Frustrated array of π junctions on the checkerboard lattice: moment bootstrap

On the infinite checkerboard lattice (a square lattice with both diagonals in every second square), each site has a phase θ and an integer charge n = −i∂/∂θ. A site has 4 square bonds and 2 diagonal bonds. With θ_ij = θ_i − θ_j,
H = ½ Σ n_i² + ½ Σ_square cos θ_ij + (3/2) Σ_diagonal cos θ_ij.
Bound the ground-state energy per site, e.

Bounds and proved ranges are rounded outwards (lower ends down, upper ends up). Gaps come from the rounded bounds.

A first lower bound is an uncertainty relation. Let C + iS = −½ Σ_square exp i(θ − θ_j) − (3/2) Σ_diagonal exp i(θ − θ_j) around a site, so that C² + S² ≤ 25. For A = n − i(0.3)S, A†A ≥ 0 reads n² ≥ 0.3C − 0.09S². A site's energy is at least ½n² − ½C ≥ 0.045C² − 0.35C − 9/8, so e ≥ −65/36.

Trial states give the upper bounds −0.700 from a mean-field product with |⟨exp iθ⟩| = 0.84; −0.746 from a product of clusters of 4 sites.

The bootstrap works with the moments of a large periodic lattice's ground state, which stays a ground state when averaged over the space group, complex conjugation, the global phase and (θ, n) → (−θ, −n). Let 1 be a neighbour of site 0 across a square bond and 2 be a neighbour across a diagonal bond, with a prime for another such neighbour, and average over the choices. Products are Weyl-ordered. Then
e = ½⟨n²⟩ + ⟨cos(θ₀ − θ₁)⟩ + (3/2)⟨cos(θ₀ − θ₂)⟩.
Minimizing this under constraints that the ground state obeys gives a lower bound. For any operators O, the matrix ⟨O†O′⟩ is positive (positivity), and ⟨[H, O]⟩ = 0 (stationarity). As no O can lower the energy, the matrix G(O, O′) = ½⟨O†[H, O′] + O′†[H, O]⟩ is positive too (stability). For example,
⟨[H, n₀ exp i(θ₀ − θ₁)]⟩ = 1/4 + ¾⟨cos(θ₁ − θ₁′)⟩ + (3/2)⟨cos(θ₁ − θ₂)⟩ − ⟨n₀n₁ cos(θ₀ − θ₁)⟩ + ⟨n₀² cos(θ₀ − θ₁)⟩ − ¼⟨cos(2θ₀ − 2θ₁)⟩ − ¾⟨cos(2θ₀ − θ₁ − θ₁′)⟩ − (3/2)⟨cos(2θ₀ − θ₁ − θ₂)⟩ = 0
⟨[H, n₀ exp i(θ₀ − θ₂)]⟩ = 3/4 + ⟨cos(θ₁ − θ₂)⟩ + ¾⟨cos(θ₂ − θ₂′)⟩ − ⟨n₀n₂ cos(θ₀ − θ₂)⟩ + ⟨n₀² cos(θ₀ − θ₂)⟩ − ¾⟨cos(2θ₀ − 2θ₂)⟩ − ⟨cos(2θ₀ − θ₁ − θ₂)⟩ − ¾⟨cos(2θ₀ − θ₂ − θ₂′)⟩ = 0
G(n, n) = −⟨cos(θ₀ − θ₁)⟩ − (3/2)⟨cos(θ₀ − θ₂)⟩
G(exp(iθ), exp(iθ)) = 1/2
G(n exp(iθ), n exp(iθ)) = 1/8 + (3/2)⟨n²⟩ − ⟨cos(θ₀ − θ₁)⟩ − (3/2)⟨cos(θ₀ − θ₂)⟩
G(exp(iθ), n exp(iθ)) = 1/4 + ⟨n²⟩

The first rung is positivity for the operators 1, n₀, and n_j and exp ±iθ_0j for the 6 neighbours j of site 0. Later rungs add stationarity and stability, which grow with the moments in use, and these groups of operators (not counting any that the first rung has):
phases (23 operators): exp iθ within two steps
two-step (62 operators): exp iθ_ik for two-step paths ijk that contain site 0
doubles (12 operators): exp 2iθ_ij on bonds at site 0
kicks (38 operators): exp iθ_i times 1, n_i, n_j or exp iθ_ij on the same bonds
currents (24 operators): n_i exp ±iθ_ij there
Each dual certificate is checked in interval arithmetic. Its residual is controlled by a priori bounds from ⟨n²⟩ ≤ 5.1, which holds because e is at most the energy of n = 0.

Each row keeps the earlier constraints. Where there was a choice, the first column shows the gap that each candidate would leave, and the best was taken. Gaps to −0.746 are relative to the best trial state's gain over the state n = 0, which is 0.746.
gap if added | added | moments | largest matrix | e ≥ | gap | seconds (other candidates excluded)
– | first rung | 21 | 20 | −0.925 | 24% | 0.02
phases 24%, two-step 19%, doubles 17%, kicks 15%, currents 16%, stationarity 24%, stability 24% | kicks | 72 | 38 | −0.861 | 15% | 0.03
phases 13%, two-step 14%, doubles 15%, currents 15%, stationarity 15%, stability 15% | phases | 114 | 54 | −0.846 | 13% | 0.07
two-step 13%, doubles 13%, currents 13%, stationarity 13%, stability 13% | stability | 593 | 54 | −0.844 | 13% | 0.5
two-step 13%, doubles 13%, currents 12%, stationarity 13% | currents | 593 | 54 | −0.837 | 12% | 0.6
two-step 12%, doubles 12%, stationarity 12% | two-step | 951 | 106 | −0.832 | 12% | 2
doubles 11%, stationarity 11% | doubles | 1086 | 118 | −0.829 | 11% | 3
– | stationarity | 1086 | 118 | −0.826 | 11% | 4
The last rung has 104 stationarity equations. Its gap is 12% without currents and still 11% without any one of two-step, stability, doubles, stationarity, phases or kicks.

Some optimal moments of the first and last rungs follow. They are uncertified, and quantities at an optimum use their unrounded values. Extremizing a moment on the last rung, with the energy held below the best trial state's, proves a range for it. A dash marks a first-rung moment that isn't in e.
moment | first rung | last rung | proved range
⟨n²⟩ | 0.46 | 0.62 | 0.47 to 0.78
⟨cos(θ₀ − θ₁)⟩ | −0.024 | −0.015 | −0.076 to 0.023
⟨cos(θ₀ − θ₂)⟩ | −0.75 | −0.75 | −0.77 to −0.61
⟨n₀n₁⟩ | – | −0.001 | −0.20 to 0.19
⟨cos(2θ₀ − 2θ₁)⟩ | – | 0.19 | −0.35 to 0.35
At the last optimum, G(exp(iθ), n exp(iθ))² ≤ G(exp(iθ), exp(iθ)) G(n exp(iθ), n exp(iθ)) reads 0.867² ≤ 0.500 × 2.18. In all, −0.826 ≤ e ≤ −0.746. Fitted to the last rung's moments, the operator A ≈ n₀ + 0.15i Σ_square sin θ_0j + 0.89i Σ_diagonal sin θ_0j − 0.044i Σ_square sin 2θ_0j + 0.15i Σ_diagonal sin 2θ_0j has ⟨A†A⟩ = 0.0085 before rounding, against 0.62 for its first term alone, so its square is a nearly tight constraint.

With kicks, phases, stability, currents and two-step added, at other Josephson couplings:
factor | e ≥ | trial state's e | ⟨n²⟩
1/4 | −0.092 | −0.051 | 0.03 to 0.37
1/2 | −0.304 | −0.238 | 0.16 to 0.58
2 | −2.03 | −1.89 | 0.68 to 1.13
4 | −4.60 | −4.41 | 1.10 to 1.59